Bounds on the addition energy of a cube in the Hubbard model

The eight sites have one orbital each, and the 12 bonds are 1–2–3–4, 5–6–7–8, 1–4, 1–5, 2–6, 3–7, 4–8 and 5–8. The Hamiltonian is H = −t Σ hᵢⱼ + U Σ nᵢ↑nᵢ↓, where hᵢⱼ = Σσ (c†ᵢσ cⱼσ + h.c.) hops along a bond. Here t = 1 and U = 12, so energies are in units of t.

E(N) is the lowest energy of this finite lattice model with N electrons and any spin. We bound Δ = E(5) + E(3) − 2E(4).

Bounds are rounded outwards (lower ones down, upper ones up, after a tiny safety margin that can shift even round values). Differences and percentages come from the printed numbers.

The one-electron levels are ±3 and ±1 (three times), so four free electrons leave an open shell, with two in the three orbitals at −1.

energy | N = 3 | N = 4 | N = 5 | second difference
free electrons | −7.000 | −8.000 | −9.000 | 0.000
least interaction energy | 0 | 0 | 0 | 0
best determinant found (upper bounds) | −5.022 | −5.999 | −5.290 | 1.686
numerical eigenvector (upper bounds) | −6.014 | −6.529 | −6.721 | 0.323

The numerical eigenvectors have spins 1/2, 0 and 3/2. To prove Δ > 0, lower bounds on E(3) and E(5) must add up to more than 2×(−6.529) = −13.058. For each N we minimize ⟨H⟩ over moments for which ⟨A†B⟩ is a positive semidefinite matrix and ⟨A†(Σnᵢ − N)⟩ = 0, averaging over the 48 permutations of the sites that preserve H, and verify the dual solution in interval arithmetic. For N = 3 and 5 every multiplet has a member with total Sᶻ = ½, so that is fixed too. Operators that lead to an impossible sector are set to annihilate the state. Rung 0 draws A and B from 1, cᵢσ, nᵢ, nᵢ↑nᵢ↓, cᵢ↑cᵢ↓ and the spins Sᵢ, and each later rung adds a family, all together with adjoints, spin-rotated images and i ↔ j.

rung | added | most moments | seconds | E(3) ≥ | E(4) ≥ | E(5) ≥ | Δ ≥ | Δ ≤
0 | – | 33 | 0.2 | −7.001 | −8.001 | −9.001 | −2.944 | 3.267
1 | nᵢ↓cᵢ↑ on the 8 sites | 45 | 0.2 | −6.503 | −7.423 | −8.170 | −1.615 | 2.111
2 | Sᶻᵢcⱼ↑ + S⁻ᵢcⱼ↓ on the 12 bonds | 82 | 0.4 | −6.432 | −7.223 | −7.368 | −0.742 | 1.711
3 | Sᶻᵢcₖ↑ + S⁻ᵢcₖ↓ on the 12 pairs i, k two bonds apart | 141 | 0.8 | −6.264 | −6.956 | −7.272 | −0.478 | 1.177
4 | three-site density matrices, ρ ⪰ 0 on the 24 connected triples | 215 | 1 | −6.252 | −6.949 | −7.259 | −0.453 | 1.163
5 | nᵢcⱼ↑ on the 12 bonds | 270 | 1.8 | −6.236 | −6.934 | −7.220 | −0.398 | 1.133
6 | c†ᵢσ cⱼσ′ and cᵢσ cⱼσ′ on the 12 bonds | 308 | 2.3 | −6.217 | −6.926 | −7.215 | −0.374 | 1.117
7 | S⁺ᵢcⱼ↓ on the 12 bonds | 379 | 6.8 | −6.204 | −6.926 | −7.203 | −0.349 | 1.117

No rung decides the sign of Δ, which the trial states put at 0.323. Rung 3 shows that the determinants' 1.686 is too high. The last brackets on the three energies are 0.190, 0.397 and 0.482 wide, which makes that on Δ 1.466 wide, or 454% of the trial states' |Δ|.

Rung 7 gives these bounds when it is told less about the sector.

rung 7 with | E(3) ≥ | E(4) ≥ | E(5) ≥ | Δ ≥ | Δ ≤
no condition on Sᶻ | −6.270 | −6.926 | −7.253 | −0.465 | 1.117
only ⟨Σnᵢ⟩ = N | −6.274 | −6.930 | −7.254 | −0.470 | 1.125

These are some of the last rung's uncertified moments, with the symmetry-averaged trial states' in brackets.

moment | N = 3 | N = 4 | N = 5
⟨n₁⟩ | 0.375 (0.375) | 0.500 (0.500) | 0.625 (0.625)
Σ⟨nᵢ↑nᵢ↓⟩ | 0.016 (0.023) | 0.021 (0.036) | 0.041 (0.053)

Around other electron numbers, rung 7 gives:

N | E(N) ≥ | E(N) ≤ | Δ ≥ | trial Δ | Δ ≤
2 | −5.503 | −5.502 | – | – | –
3 | −6.204 | −6.014 | −0.401 | −0.003 | 0.377
4 | −6.926 | −6.529 | −0.349 | 0.323 | 1.117
5 | −7.203 | −6.721 | −0.091 | 1.047 | 2.011
6 | −6.607 | −5.866 | −0.443 | 0.871 | 2.353
7 | −4.972 | −4.140 | −0.907 | −0.026 | 1.638
8 | −2.580 | −2.440 | – | – | –